Consistent marginals for the spin-(2, 1) Heisenberg chain with biquadratic exchange

Each cell n ∈ ℤ has spins aₙ and bₙ of lengths 2 and 1 (ħ = 1), and

H = Σₙ [aₙ·bₙ + bₙ·aₙ₊₁ − 0.5 [(aₙ·bₙ)² + (bₙ·aₙ₊₁)²]].

Bound the ground-state energy per cell, e, by requiring a cluster's density matrix to look translation invariant.

Gaps and percentages come from the printed, rounded numbers.

On the consecutive sites a₁, b₁, a₂, b₂ (written a₁…b₂), sharing each term equally among its copies gives

K = (1/2) (a₁·b₁ + a₂·b₂) + b₁·a₂ − (1/4) [(a₁·b₁)² + (a₂·b₂)²] − (1/2) (b₁·a₂)²,

whose translates add up to H. The lowest sectors of K begin at −10.633 for total spin 1 (7 multiplets), −12.959 for 2 (9) and −10.795 for 3 (8). So e ≥ −12.959 (bounds are verified and rounded outwards). Averaged over translations, the true state has the same reduced density matrix (marginal) on a₁b₁ and a₂b₂, and minimizing ⟨K⟩ under that condition raises the bound to −12.398. To see what matters, each row below requires one more operator to have the same mean on all its copies in the cluster. Each was picked for its gain and simplicity, from up to 13 tried at that step.

operator | copies' means in the previous optimal density matrix | e ≥ | part of the full gain so far
aₙ·bₙ | −1.75, −2.91 | −12.448 | 91%
(aₙ·bₙ)² | 7.18, 7.74 | −12.398 | 100%

The multipliers of these conditions add terms that cancel between translates. Rounded, they give the certificate

K′ = a₁·b₁ + b₁·a₂ − 0.5 (a₁·b₁)² − 0.5 (b₁·a₂)².

The cluster also holds b₂, which this operator leaves free but the sectors count. The lowest sectors of K′ begin at −(27 + 3√57)/4 ≈ −12.4124 for total spin 2, −(27 + 3√57)/4 ≈ −12.4124 for 3 and −(27 + 3√57)/4 ≈ −12.4124 for 4. So e ≥ −12.413. The last row's −12.398 uses the multipliers before rounding, in a separate certificate.

Matrix-product states of bond dimension χ give e ≤ −11.649 (χ = 2), −12.102 (χ = 4) and −12.126 (χ = 8 to 32). The best product state found has −10.000, so the correlation energy is about 2.126. The table's three lower bounds impose no condition, equal means for the terms of H, and equal marginals. The gap from the third to −12.126 is given relative to the correlation energy.

best cluster tried of each length | states | no condition | terms of H | marginals | gap | time
a₁b₁a₂ | 75 | −12.413 | −12.413 | −12.413 | 13% | 0.04 s
a₁…b₂ | 225 | −12.959 | −12.398 | −12.398 | 13% | 0.1 s
a₁…a₃ | 1125 | −12.282 | −12.257 | −12.251 | 5.9% | 0.3 s
a₁…b₃ | 3375 | −12.642 | −12.246 | −12.173 | 2.2% | 0.6 s
b₁…b₄ | 10125 | −12.868 | −12.238 | −12.154 | 1.3% | 9 s

Hence −12.154 ≤ e ≤ −12.126. The lower bound comes from the marginals on b₁…b₄, by a separate certificate that is not printed. On b₁…b₄, operators outside H close 75% of the gap left at −12.238.

uncertified mean | optimum on 4 spins | on 7 | trial state
aₙ·bₙ | −2.418 | −2.398 | −2.390
bₙ·aₙ₊₁ | −2.472 | −2.398 | −2.390
(aₙ·bₙ)² | 7.441 | 7.357 | 7.347
(bₙ·aₙ₊₁)² | 7.574 | 7.357 | 7.347

The optimum has entropy 2.59 bits on a₁…b₂ but 2.69 on a₁b₁, a drop that no translation-invariant state can have.

With coefficient g on O = (aₙ·bₙ)² + (bₙ·aₙ₊₁)², equal marginals within a₁…b₃ and freshly optimized trial states with χ ≤ 16 give:

g | e ≥ | e ≤ | product state | gap | ⟨O⟩ at the optimum | in the trial state
−0.25 | −8.512 | −8.474 | −7.000 | 2.6% | 14.545 | 14.502
−0.5 | −12.173 | −12.126 | −10.000 | 2.2% | 14.722 | 14.693
−0.75 | −15.867 | −15.814 | −13.000 | 1.9% | 14.820 | 14.798
−1 | −19.580 | −19.522 | −16.000 | 1.6% | 14.881 | 14.861
−1.5 | −27.039 | −26.972 | −22.000 | 1.3% | 14.949 | 14.930